Local energies for the quantum Fredrickson–Andersen model on the complete bipartite graph of 2 + 3 sites

The bonds ⟨ij⟩ are 1–3, 1–4, 1–5, 2–3, 2–4, 2–5. Each site is 0 or 1 (excited, at energy δ), and at least one is excited. A site flips with amplitude −g times its number of excited neighbours. Enclose the lowest eigenvalue E₀ for
  (a) g = 1; δ = 3
  (b) g = 3; δ = 2
  (c) g = 3; δ = 4

Bounds are rounded outwards (lower ones down, upper ones up). Percentages come from the rounded numbers as printed.

(a) No off-diagonal element is positive, so by Perron–Frobenius some ground state is nonnegative and has every symmetry. Up to the site permutations (3 4 5), (1 2) and (3 4), the amplitudes (with their weights) are ψ₁ on 10000 (2), ψ₂ on 00100 (3), ψ₃ on 11000 (1), ψ₄ on 10100 (6), ψ₅ on 00110 (3), ψ₆ on 11100 (3), ψ₇ on 10110 (6), ψ₈ on 00111 (1), ψ₉ on 11110 (3), ψ₁₀ on 10111 (2), ψ₁₁ on 11111 (1). The weight w counts the configurations that share an amplitude. H is symmetric for the squared norm Σ wψ², and ⟨H⟩ = Σ wψ(Hψ)/Σ wψ². On the amplitudes, H acts as
  (Hψ)₁ = 3ψ₁ − 3ψ₄
  (Hψ)₂ = 3ψ₂ − 2ψ₄
  (Hψ)₃ = 6ψ₃ − 6ψ₆
  (Hψ)₄ = −ψ₁ − ψ₂ + 6ψ₄ − ψ₆ − 2ψ₇
  (Hψ)₅ = 6ψ₅ − 4ψ₇
  (Hψ)₆ = −2ψ₃ − 2ψ₄ + 9ψ₆ − 4ψ₉
  (Hψ)₇ = −2ψ₄ − 2ψ₅ + 9ψ₇ − 2ψ₉ − ψ₁₀
  (Hψ)₈ = 9ψ₈ − 6ψ₁₀
  (Hψ)₉ = −4ψ₆ − 4ψ₇ + 12ψ₉ − 2ψ₁₁
  (Hψ)₁₀ = −3ψ₇ − 3ψ₈ + 12ψ₁₀ − 3ψ₁₁
  (Hψ)₁₁ = −6ψ₉ − 6ψ₁₀ + 15ψ₁₁
The row sums are 0, 1, 0, 1, 2, 1, 2, 3, 2, 3, 3, so E₀ ≥ 0 (Gershgorin).

For any positive ψ, the lowest level is a weighted average of the entry-by-entry ratios Hψ/ψ, as the overlap of ψ with that nonnegative ground state shows. So the least ratio is a lower bound (Barta), while ⟨H⟩ is an upper bound. ψ = (6, 4, 5, 4, 3, 4, 3, 3, 3, 3, 3) gives Hψ = (6, 4, 6, 4, 6, 6, 4, 9, 2, 9, 9), with ratios of about 1, 1, 1.2, 1, 2, 1.5, 1.33, 3, 0.67, 3, 3. The least gives E₀ ≥ 2/3 ≥ 0.6666, and ⟨H⟩ = (72 + 48 + 30 + 96 + 54 + 72 + 72 + 27 + 18 + 54 + 27)/(72 + 48 + 25 + 96 + 27 + 48 + 54 + 9 + 27 + 18 + 9) = 570/433 ≤ 1.3164.

ψ = (17, 12, 14, 11, 6, 11, 7, 4, 8, 5, 6) gives Hψ = (18, 14, 18, 12, 8, 17, 8, 6, 12, 9, 12), with ratios of about 1.06, 1.17, 1.29, 1.09, 1.33, 1.55, 1.14, 1.5, 1.5, 1.8, 2. The least gives E₀ ≥ 18/17 ≥ 1.0588, and ⟨H⟩ = (612 + 504 + 252 + 792 + 144 + 561 + 336 + 24 + 288 + 90 + 72)/(578 + 432 + 196 + 726 + 108 + 363 + 294 + 16 + 192 + 50 + 36) = 1225/997 ≤ 1.2287.

Hence 1.0588 ≤ E₀ ≤ 1.2287, a gap of 9.6% of the trial energy's depth below the best unsymmetrized configuration (at 3). Numerically (uncertified) E₀ ≈ 1.2104, so the lower bound has 89% of the slack.

(b) Now
  (Hψ)₁ = 2ψ₁ − 9ψ₄
  (Hψ)₂ = 2ψ₂ − 6ψ₄
  (Hψ)₃ = 4ψ₃ − 18ψ₆
  (Hψ)₄ = −3ψ₁ − 3ψ₂ + 4ψ₄ − 3ψ₆ − 6ψ₇
  (Hψ)₅ = 4ψ₅ − 12ψ₇
  (Hψ)₆ = −6ψ₃ − 6ψ₄ + 6ψ₆ − 12ψ₉
  (Hψ)₇ = −6ψ₄ − 6ψ₅ + 6ψ₇ − 6ψ₉ − 3ψ₁₀
  (Hψ)₈ = 6ψ₈ − 18ψ₁₀
  (Hψ)₉ = −12ψ₆ − 12ψ₇ + 8ψ₉ − 6ψ₁₁
  (Hψ)₁₀ = −9ψ₇ − 9ψ₈ + 8ψ₁₀ − 9ψ₁₁
  (Hψ)₁₁ = −18ψ₉ − 18ψ₁₀ + 10ψ₁₁
The row sums are −7, −4, −14, −11, −8, −18, −15, −12, −22, −19, −26, so E₀ ≥ −26.

ψ = (1, 1, 4, 2, 2, 4, 3, 3, 5, 4, 6) gives Hψ = (−16, −10, −56, −28, −28, −72, −48, −54, −80, −76, −102), with ratios −16, −10, −14, −14, −14, −18, −16, −18, −16, −19, −17. The least gives E₀ ≥ −19, and ⟨H⟩ = (−32 − 30 − 224 − 336 − 168 − 864 − 864 − 162 − 1200 − 608 − 612)/(2 + 3 + 16 + 24 + 12 + 48 + 54 + 9 + 75 + 32 + 36) = −5100/311 ≤ −16.3987.

ψ = (2, 2, 9, 4, 4, 10, 7, 10, 12, 12, 16) gives Hψ = (−32, −20, −144, −68, −68, −162, −114, −156, −204, −201, −272), with ratios of about −16, −10, −16, −17, −17, −16.2, −16.29, −15.6, −17, −16.75, −17. The least gives E₀ ≥ −17, and ⟨H⟩ = (−128 − 120 − 1296 − 1632 − 816 − 4860 − 4788 − 1560 − 7344 − 4824 − 4352)/(8 + 12 + 81 + 96 + 48 + 300 + 294 + 100 + 432 + 288 + 256) = −6344/383 ≤ −16.5639.

Hence −17 ≤ E₀ ≤ −16.5639, a gap of 2.3% of the trial energy's depth below the best unsymmetrized configuration (at 2). Numerically E₀ ≈ −16.5868, so the lower bound has 95% of the slack.

(c) Now
  (Hψ)₁ = 4ψ₁ − 9ψ₄
  (Hψ)₂ = 4ψ₂ − 6ψ₄
  (Hψ)₃ = 8ψ₃ − 18ψ₆
  (Hψ)₄ = −3ψ₁ − 3ψ₂ + 8ψ₄ − 3ψ₆ − 6ψ₇
  (Hψ)₅ = 8ψ₅ − 12ψ₇
  (Hψ)₆ = −6ψ₃ − 6ψ₄ + 12ψ₆ − 12ψ₉
  (Hψ)₇ = −6ψ₄ − 6ψ₅ + 12ψ₇ − 6ψ₉ − 3ψ₁₀
  (Hψ)₈ = 12ψ₈ − 18ψ₁₀
  (Hψ)₉ = −12ψ₆ − 12ψ₇ + 16ψ₉ − 6ψ₁₁
  (Hψ)₁₀ = −9ψ₇ − 9ψ₈ + 16ψ₁₀ − 9ψ₁₁
  (Hψ)₁₁ = −18ψ₉ − 18ψ₁₀ + 20ψ₁₁
The row sums are −5, −2, −10, −7, −4, −12, −9, −6, −14, −11, −16, so E₀ ≥ −16.

ψ = (2, 1, 4, 2, 2, 4, 3, 3, 5, 4, 6) gives Hψ = (−10, −8, −40, −23, −20, −48, −30, −36, −40, −44, −42), with ratios −5, −8, −10, −11.5, −10, −12, −10, −12, −8, −11, −7. The least gives E₀ ≥ −12, and ⟨H⟩ = (−40 − 24 − 160 − 276 − 120 − 576 − 540 − 108 − 600 − 352 − 252)/(8 + 3 + 16 + 24 + 12 + 48 + 54 + 9 + 75 + 32 + 36) = −3048/317 ≤ −9.6151.

ψ = (5, 3, 13, 7, 6, 13, 9, 10, 14, 12, 16) gives Hψ = (−43, −30, −130, −61, −60, −132, −90, −96, −136, −123, −148), with ratios of about −8.6, −10, −10, −8.71, −10, −10.15, −10, −9.6, −9.71, −10.25, −9.25. The least gives E₀ ≥ −41/4 = −10.25, and ⟨H⟩ = (−430 − 270 − 1690 − 2562 − 1080 − 5148 − 4860 − 960 − 5712 − 2952 − 2368)/(50 + 27 + 169 + 294 + 108 + 507 + 486 + 100 + 588 + 288 + 256) ≤ −9.7570.

Hence −10.25 ≤ E₀ ≤ −9.7570, a gap of 3.6% of the trial energy's depth below the best unsymmetrized configuration (at 4). Numerically E₀ ≈ −9.7712, so the lower bound has 97% of the slack.